Boundary terms in a cluster bound for the Hubbard model on a chain with hexagons, 7-rings and five sites per cell at n = 1

Spin-½ electrons move on an infinite one-dimensional lattice with sites A, B, C, D and E in each cell. Each cell's bonds, with the far end's cell offset in brackets, are of four types:
  α: A–B, D–B(1)
  β: A–C, D–E
  γ: C–E
  δ: A–C(1), E–D(1)
Coordination numbers are 3 for A, C, D and E, and 2 for B.

  H = −Σ_bonds t T_ij + Σ_sites U d_i,

with T_ij = Σ_σ (c†_iσ c_jσ + h.c.), n_i = n_i↑ + n_i↓ and d_i = n_i↑ n_i↓. Here t = 1 and U = 5. There is n = 1 electron per site, and e is the ground-state energy per site.

Take the cluster A0 A1 B1 C1 E1 C2, with sites numbered 1 to 6 in that order. Sites are named by position, so B1 is site B of cell 1. Which equalities between the means of equivalent operators raise its lower bound on e most, starting from equal weights?

Bounds are rounded outwards (lower ones down, upper ones up). Gaps and percentages come from the printed numbers.

Averaging a ground state over the lattice's symmetries keeps its energy and gives equivalent terms equal means. The equivalent sites are A ~ D and C ~ E. So if a cluster operator h has the same total coefficient, for each type of term, as one cell of H − μ Σ n_i, then 5e − 5μ = ⟨h⟩, which is at least the lowest level λ of h over all sectors of particle number and Sᶻ. Each bound has its own best μ, and a cluster's means refer to a mixture of the lowest states of h with the right density. The cluster has the bonds α 23, β 24, γ 45, δ 14 26. Equal weights give
  h = −2(T_23 + T_24) − (T_14 + T_26 + T_45) + 5(d_1 + d_2 + d_3) + (10/3)(d_4 + d_5 + d_6) − μ[(n_1 + n_2 + n_3) + (2/3)(n_4 + n_5 + n_6)],
and e ≥ −0.9497 at μ ≈ 2.50. The largest sector has 400 states. Some of the means that should agree are (uncertified)
  d_1 0.043, d_2 0.163;
  d_4 0.151, d_5 0.067, d_6 0.031;
  T_14 0.800, T_26 0.586.

Upper bounds come from trial states. Uncorrelated sites, filled at random so as to minimize just the on-site terms, have energy 0. A Hartree–Fock state (local spins up to 0.44, a net spin of 0.04 per site) gives e ≤ −0.4836. Matrix-product states of bond dimension 16, 40 and 100 give e ≤ −0.5046, −0.5626 and −0.5865. A gap is the distance from a lower bound to −0.5865, relative to the energy 0.5865 gained over the uncorrelated sites.

If operators F and G are equivalent in the lattice, a multiple of F − G may be added to h, and the best one forces ⟨F⟩ = ⟨G⟩. We write S_i for the spin at i, X_ij = Σ_σ (c†_iσ c_jσ + h.c.) n_i,−σ and Y_ij = Σ_σ (c†_iσ c_jσ + h.c.)(n_i,−σ − n_j,−σ)². For the five types of operator whose means disagree most, among simple ones on up to three orbitals, imposing just the most violated relation gives
  Y_14 − Y_26, with mean 0.232: e ≥ −0.9455;
  T_14 − T_26, with mean 0.214: e ≥ −0.9468;
  n_6 d_2 − n_4 d_1, with mean 0.131: e ≥ −0.9019;
  S_2·S_6 − S_1·S_4, with mean 0.130: e ≥ −0.9436;
  d_4 − d_6, with mean 0.120: e ≥ −0.9250.
Each step below makes such trials and keeps the best, reoptimizing all coefficients. An arrow is a translation, and ~ another symmetry.
step | F | G | their sites | ⟨F⟩, ⟨G⟩ before | both after | lower bound | its rise as a share of the starting gap
1 | n_6 d_2 | n_4 d_1 | C2 A1 → C1 A0 | 0.143, 0.012 | 0.079 | −0.9019 | 13%
2 | n_1 n_4 | n_2 n_6 | A0 C1 → A1 C2 | 1.048, 0.849 | 0.918 | −0.8809 | 5.8%
3 | T_14 | T_26 | A0 C1 → A1 C2 | 1.082, 0.590 | 0.787 | −0.8670 | 3.8%
4 | n_1 d_4 | n_2 d_6 | A0 C1 → A1 C2 | 0.103, 0.035 | 0.071 | −0.8529 | 3.9%
5 | n_6 | n_4 | C2 → C1 | 1.081, 0.927 | 1.009 | −0.8310 | 6.0%
6 | n_5 d_4 | n_4 d_5 | E1 C1 ~ C1 E1 | 0.112, 0.022 | 0.078 | −0.8090 | 6.1%
7 | X_26 | X_14 | A1 C2 → A0 C1 | 0.495, 0.359 | 0.456 | −0.7977 | 3.1%
8 | n_5 | n_4 | E1 ~ C1 | 1.051, 0.973 | 1.001 | −0.7944 | 0.9%
9 | d_4 | d_6 | C1 → C2 | 0.117, 0.098 | 0.112 | −0.7897 | 1.3%

At step 5 the largest mismatch, 0.190 between X_54 and X_45, would have gained 0.0049, against 0.0219 for the one kept. Steps 1, 2, 4, 6 and 7 bring in operators that h did not contain. Rounded to three decimals, the final certificate, at μ = 2.289, adds to h
  4.82(n_6 d_2 − n_4 d_1) + 2.193(n_1 n_4 − n_2 n_6) + 0.51(T_14 − T_26) + 0.849(n_1 d_4 − n_2 d_6) + 3.046(n_6 − n_4) + 2.48(n_5 d_4 − n_4 d_5) + 0.584(X_26 − X_14) + 0.502(n_5 − n_4) + 2.342(d_4 − d_6).
With 0, 1, 2, … electrons the lowest levels are about 0.00, −6.60, −11.60, −13.93, −15.33, −15.393, −15.393, −15.393, −15.30, −14.65, −12.05, −6.71, 2.11. The proved minimum gives e ≥ [−15.3934 + 2.289 × 5]/5 ≥ −0.7897.

Optimizing the weights of H's terms imposes 7 relations and gives −0.7818. Whole families, with P_ij = c†_i↑ c†_i↓ c_j↓ c_j↑ + h.c., add to that:
family | more relations | lower bound | share of that gap closed
+ P_ij | 1 | −0.7800 | 0.9%
+ n_i n_j | 1 | −0.7803 | 0.8%
+ Y_ij | 1 | −0.7807 | 0.6%
+ n_i d_j | 4 | −0.7807 | 0.6%
+ S_i·S_j | 1 | −0.7811 | 0.4%
+ the families on up to two orbitals together | 13 | −0.7794 | 1.2%
The single families' largest mismatches at the optimized weights are P_26 0.077 against P_14 0.063; n_1 n_4 0.937 against n_2 n_6 0.924; Y_26 0.674 against Y_14 0.638; n_4 d_1 0.093 against n_6 d_2 0.086; S_2·S_6 −0.204 against S_1·S_4 −0.236.
The families X_ij and d_i d_j, with five relations in all, gain next to nothing alone and have no row. The last row took 0.8 s from a warm start, and the nine chosen relations reach 94% of its gain over their starting point.

The gap 0.1929 of the best bound splits among the terms of H by the difference of their uncertified means:
term | coefficient per site | mean in the bound | in the best trial state | part of the gap
d_i on A and D | 2 | 0.12262 | 0.09450 | −0.0562
d_i on B | 1 | 0.08925 | 0.07228 | −0.0170
d_i on C and E | 2 | 0.10665 | 0.09732 | −0.0187
T_ij on α bonds | −0.4 | 1.15463 | 0.80696 | 0.1391
T_ij on β bonds | −0.4 | 0.74467 | 0.70473 | 0.0160
T_ij on γ bonds | −0.2 | 1.06724 | 0.88669 | 0.0361
T_ij on δ bonds | −0.4 | 0.88487 | 0.65115 | 0.0935
These approximate parts add up to 0.1928.

Result: −0.7794 ≤ e ≤ −0.5865, a gap of 33%. The lower bound comes from adding the families on up to two orbitals together, by a separate certificate that is not shown. The best mean-field energy found, −0.4836, is too high by 0.1029 to 0.2958.